Handy–Bessis bounds for the potential 3r³ + 2r⁴ (two dimensions, ℓ = 0)

A particle in two dimensions has H = ½p² + V(r), with V = 3r³ + 2r⁴ and ħ = m = 1. Its angular momentum is ℓ = 0. Bound the lowest level of this sector, E₀.

Bounds, including derived ones, are rounded outwards (lower ones down, upper ones up). Widths and widening factors come from the printed numbers.

The reduced radial function u obeys −0.5u″ + Uu = Eu, with U = −0.125r⁻² + 3r³ + 2r⁴, and vanishes at the origin like √r. The lowest state has no node, so μₜ = ∫rᵗ Gu dr, with G = √r, are the moments of a positive measure. For a test function Gh, (H − E)Gh = GR with
  R = −0.5h″ − 0.5r⁻¹h′ + (2r⁴ + 3r³ − E)h.
At E = E₀, ∫GRu dr = 0. Taking h = rᵗ gives
  2μₜ₊₄ + 3μₜ₊₃ − Eμₜ − 0.5t²μₜ₋₂ = 0
With μ₀ = 1, in terms of E, μ₁, μ₋₁, μ₂ and μ₃,
  μ₄ = 0.5E − 1.5μ₃
  μ₅ = −0.75E + 0.5Eμ₁ + 0.25μ₋₁ + 2.25μ₃
  μ₆ = 1 + 1.125E − 0.75Eμ₁ − 0.375μ₋₁ + 0.5Eμ₂ − 3.375μ₃
  μ₇ = (−24 − 27E + 36μ₁ + 18Eμ₁ + 9μ₋₁ − 12Eμ₂ + 81μ₃ + 8Eμ₃)/16

Their Hankel matrix must be positive, also when weighted by r⁻¹. For instance,
  μ₂μ₄ − μ₃² = 0.5Eμ₂ − 1.5μ₂μ₃ − μ₃² ≥ 0
  μ₃μ₅ − μ₄² = −0.25E² + 0.75Eμ₃ + 0.5Eμ₁μ₃ + 0.25μ₃μ₋₁ ≥ 0
Where that fails, some h has R > 0, which the integral above forbids at E₀. At E = −1,
  h = 1
  h′ = 0
  h″ = 0
  R = 2r⁴ + 3r³ + 1
R is positive for r > 0, term by term. As h > 0 too, the local energy E + R/h exceeds E, and E₀ > −1 (Barta).
At E = 3.3,
  h = r⁴ − 4.5r³ + 6r² − r − 1.8
  h′ = 4r³ − 13.5r² + 12r − 1
  h″ = 12r² − 27r + 12
  R = 2r⁸ − 6r⁷ − 1.5r⁶ + 16r⁵ − 9.9r⁴ + 9.45r³ − 27.8r² + 23.55r − 6.06 + 0.5r⁻¹
R is positive for r > 0, with minimum 0.098 at r ≈ 0.190. Here h changes sign at r ≈ 1.28. Kept only where h < 0, so that hR < 0, the test function is a trial state of energy below E, so E₀ < 3.3.
The table has the best bounds found as more moments are used, each with an exactly checked h. Diagonalization guides the search for E. The interval's width is relative to the first excitation energy in this sector, E₁ − E₀ ≈ 7.47.

moments up to | matrix size | E₀ | width | seconds
r⁴ | 3 | ≥ −0.1 | — | 0.05
r⁶ | 4 | ≥ 1.4 | — | 0.07
r⁸ | 5 | [2.24, 3.09] | 0.11 | 0.1
r¹⁰ | 6 | [2.59, 2.82] | 0.031 | 0.1
r¹² | 7 | [2.629, 2.671] | 0.0056 | 0.1
r¹⁴ | 8 | [2.6592, 2.668] | 0.0012 | 0.2
r¹⁶ | 9 | [2.6593, 2.66082] | 2.0×10⁻⁴ | 0.2
r²⁰ | 11 | [2.660563, 2.660608] | 6.0×10⁻⁶ | 0.3
r²⁴ | 13 | [2.6605985, 2.66059969] | 1.6×10⁻⁷ | 0.4

With moments up to r¹⁰: leaving out the matrix weighted by r⁻¹ widens the interval to [−0.3, 11.9], by a factor of 53. Any positive factor may multiply both the measure and the test function, which changes the recursion. With moments up to r¹⁰, and factors scaled to the diagonalized state's size:

factor | E₀ | width
exp(−r) | [2.51, 2.72] | 0.028
exp(−2r) | [2.56, 2.72] | 0.021
exp(−5r) | [2.49, 2.75] | 0.035
exp(−0.7r²) | [2.60, 2.670] | 0.0094
exp(−2r²) | [2.653, 2.6655] | 0.0017
exp(−4r²) | [−6.5, 2.86] | 1.3

With the factor exp(−2r²),
  R = −0.5h″ + (4r − 0.5r⁻¹)h′ + (2r⁴ + 3r³ − 8r² + 4 − E)h
  2μₜ₊₄ + 3μₜ₊₃ − 8μₜ₊₂ + [4(t + 1) − E]μₜ − 0.5t²μₜ₋₂ = 0
At E = 2.4,
  h = r² − 0.1r + 1.4
  h′ = 2r − 0.1
  h″ = 2
  R = 2r⁶ + 2.8r⁵ − 5.5r⁴ + 5r³ − 1.6r² − 0.56r + 0.24 + 0.05r⁻¹
R is positive for r > 0, with minimum 0.059 at r ≈ 0.515. Also h > 0, so E₀ > 2.4.
At E = 2.69,
  h = r⁴ − 0.7r³ − 1.4r² − 0.1r − 2.64
  h′ = 4r³ − 2.1r² − 2.8r − 0.1
  h″ = 12r² − 4.2r − 2.8
  R = 2r⁸ + 1.6r⁷ − 12.9r⁶ + 1.2r⁵ + 22.93r⁴ − 16.437r³ + 0.086r² + 2.619r − 0.6584 + 0.05r⁻¹
R is positive for r > 0, with minimum 0.0059 at r ≈ 0.528. Here h changes sign at r ≈ 1.88, so E₀ < 2.69.

moments up to | E₀ with this factor | width | seconds
r⁴ | ≥ 0.9 | — | 0.05
r⁶ | [2.49, 3.7] | 0.16 | 0.08
r⁸ | [2.57, 2.679] | 0.015 | 0.1
r¹⁰ | [2.653, 2.6655] | 0.0017 | 0.1
r¹² | [2.66038, 2.6616] | 1.6×10⁻⁴ | 0.1
r¹⁴ | [2.66047, 2.660610] | 1.9×10⁻⁵ | 0.2
r¹⁶ | [2.6605968, 2.660610] | 1.8×10⁻⁶ | 0.2
r²⁰ | [2.66059924, 2.66059938] | 1.9×10⁻⁸ | 0.3

Let E* be the lowest level for ℓ = 1. With test functions r^(3/2) exp(−2r²) h,
  R = −0.5h″ + (4r − 1.5r⁻¹)h′ + (2r⁴ + 3r³ − 8r² + 8 − E)h
  2μₜ₊₄ + 3μₜ₊₃ − 8μₜ₊₂ + [4(t + 2) − E]μₜ − 0.5t(t + 2)μₜ₋₂ = 0
  μ₄ = −4 + 0.5E + 4μ₂ − 1.5μ₃
  μ₅ = 6 − 0.75E − 6μ₁ + 0.5Eμ₁ + 0.75μ₋₁ − 6μ₂ + 6.25μ₃
  μ₆ = −23 + 3.125E + 9μ₁ − 0.75Eμ₁ − 1.125μ₋₁ + 17μ₂ + 0.5Eμ₂ − 15.375μ₃
At E = 5.4,
  h = r² − 0.2r + 3
  h′ = 2r − 0.2
  h″ = 2
  R = 2r⁶ + 2.6r⁵ − 2.6r⁴ + 10.6r³ − 13.4r² − 1.32r + 3.8 + 0.3r⁻¹
R is positive for r > 0, with minimum 0.27 at r ≈ 0.781. Also h > 0, so E* > 5.4.
At E = 5.96,
  h = r⁴ − 0.6r³ − 1.19r² − 0.1r − 3.01
  h′ = 4r³ − 1.8r² − 2.38r − 0.1
  h″ = 12r² − 3.6r − 2.38
  R = 2r⁸ + 1.8r⁷ − 12.18r⁶ + 1.03r⁵ + 21.24r⁴ − 16.654r³ + 0.1324r² + 3.896r − 1.3804 + 0.15r⁻¹
R is positive for r > 0, with minimum 0.0059 at r ≈ 0.585. Here h changes sign at r ≈ 1.80, so E* < 5.96.
Moments up to r²⁰ put E* in [5.94268007, 5.94268027], and E* − E₀ in [3.28208069, 3.28208103].